A renormalized lower bound for the XYZ chain

Each site n ∈ ℤ has a spin ½, with Pauli matrices Xₙ, Yₙ, Zₙ, and

H = Σₙ [XₙXₙ₊₁ + 0.75 YₙYₙ₊₁ + 0.25 ZₙZₙ₊₁].

Bound the ground-state energy per site, e, by consistent marginals that a matrix-product tensor compresses.

Bounds are rounded outwards (lower ones down, upper ones up). Gaps come from the printed numbers.

Turning every second spin by π about y makes the summand −XₙXₙ₊₁ + 0.75 YₙYₙ₊₁ − 0.25 ZₙZₙ₊₁, and all below is in that frame. Take the matrix-product state with A(↑) = [[−6, 3], [3, 1]] and A(↓) = [[6, 3], [3, −1]]. On the entries 11, 12, 22 of a symmetric M, its transfer map M → ΣAMAᵀ is [[72, 0, 18], [0, 6, 0], [18, 0, 2]], with leading eigenvalue 37 + √1549 ≈ 76.36. Contracting with the fixed point [[0.805, 0], [0, 0.195]] (shown rounded) on both sides gives ⟨XₙXₙ₊₁⟩ = 0.79103, ⟨YₙYₙ₊₁⟩ = −0.45452 and ⟨ZₙZₙ₊₁⟩ = 0.38675, so e ≤ −1.2286. Bond dimension χ = 48 gives e ≤ −1.2420. The best product state found has −1.0000, which puts the correlation energy at about 0.2420. Gaps to −1.2420, in brackets below, are fractions of that.

Minimizing the energy over density matrices of a window whose left and right marginals agree gives e ≥ −2.00001 on 2 sites (313%), −1.378 on 3 (56%), −1.378 on 4 (56%), −1.296 on 5 (22%), −1.296 on 6 (22%), −1.270 on 7 (12%) and −1.270 on 8 (12%), the last in 11 s.

Beyond six sites, keep only ω = (1⊗W⊗1)ρ(1⊗W⊗1)ᵀ, of side 4χ², where W sends the inner spins to the product of their matrices: ↑↑ → [[45, −15], [−15, 10]], ↑↓ → [[−27, −21], [21, 8]], ↓↑ → [[−27, 21], [−21, 8]], ↓↓ → [[45, 15], [15, 10]], and so on. If R and L multiply in one more spin's matrix on the right and on the left, the next length's ω′ ⪰ 0 has tr_right ω′ = (1⊗R)ω(1⊗R)ᵀ and tr_left ω′ = (L⊗1)ω(L⊗1)ᵀ. The state is also averaged over the rotation by π about z and the rotation by π about x, which the six-site ρ must respect. The true state meets all these conditions whatever the tensor, so each entry below is a lower bound on e. A column ends when it stalls, closes the gap or reaches a preset length.

sites | side of ρ | the tensor above | a χ = 3 tensor with energy −1.2392 | a χ = 4 tensor with energy −1.2411
8 | 256 | −1.270 (12%), 0.2 s | −1.270 (12%), 0.3 s | −1.270 (12%), 2 s
12 | 4096 | −1.261 (7.9%), 0.2 s | −1.253 (4.5%), 1 s | −1.253 (4.5%), 12 s
16 | 65536 | −1.261 (7.9%), 0.3 s | −1.2485 (2.7%), 2 s | −1.2472 (2.1%), 21 s
24 | 2²⁴ | −1.261 (7.9%), 0.4 s | −1.2467 (1.9%), 3 s | −1.2445 (1.0%), 40 s
32 | 2³² | not run | −1.2465 (1.9%), 6 s | not run

Compression leaves a gap of 0.0025 at best in this table, 11 times smaller than the 0.0280 of eight full sites. A random χ = 2 tensor gives −1.260 (7.4%) on 12 sites, which beats the tensor above there. Altogether −1.2445 ≤ e ≤ −1.2420. The lower bound comes from the table's entry for 24 sites and χ = 4, and the upper from the state with χ = 48, by separate certificates that are not printed.

uncertified mean, in the turned frame | optimum on 24 sites, χ = 4 | a trial state of large χ
XₙXₙ₊₁ | 0.7643 | 0.7740
YₙYₙ₊₁ | −0.4977 | −0.4843
ZₙZₙ₊₁ | 0.4279 | 0.4195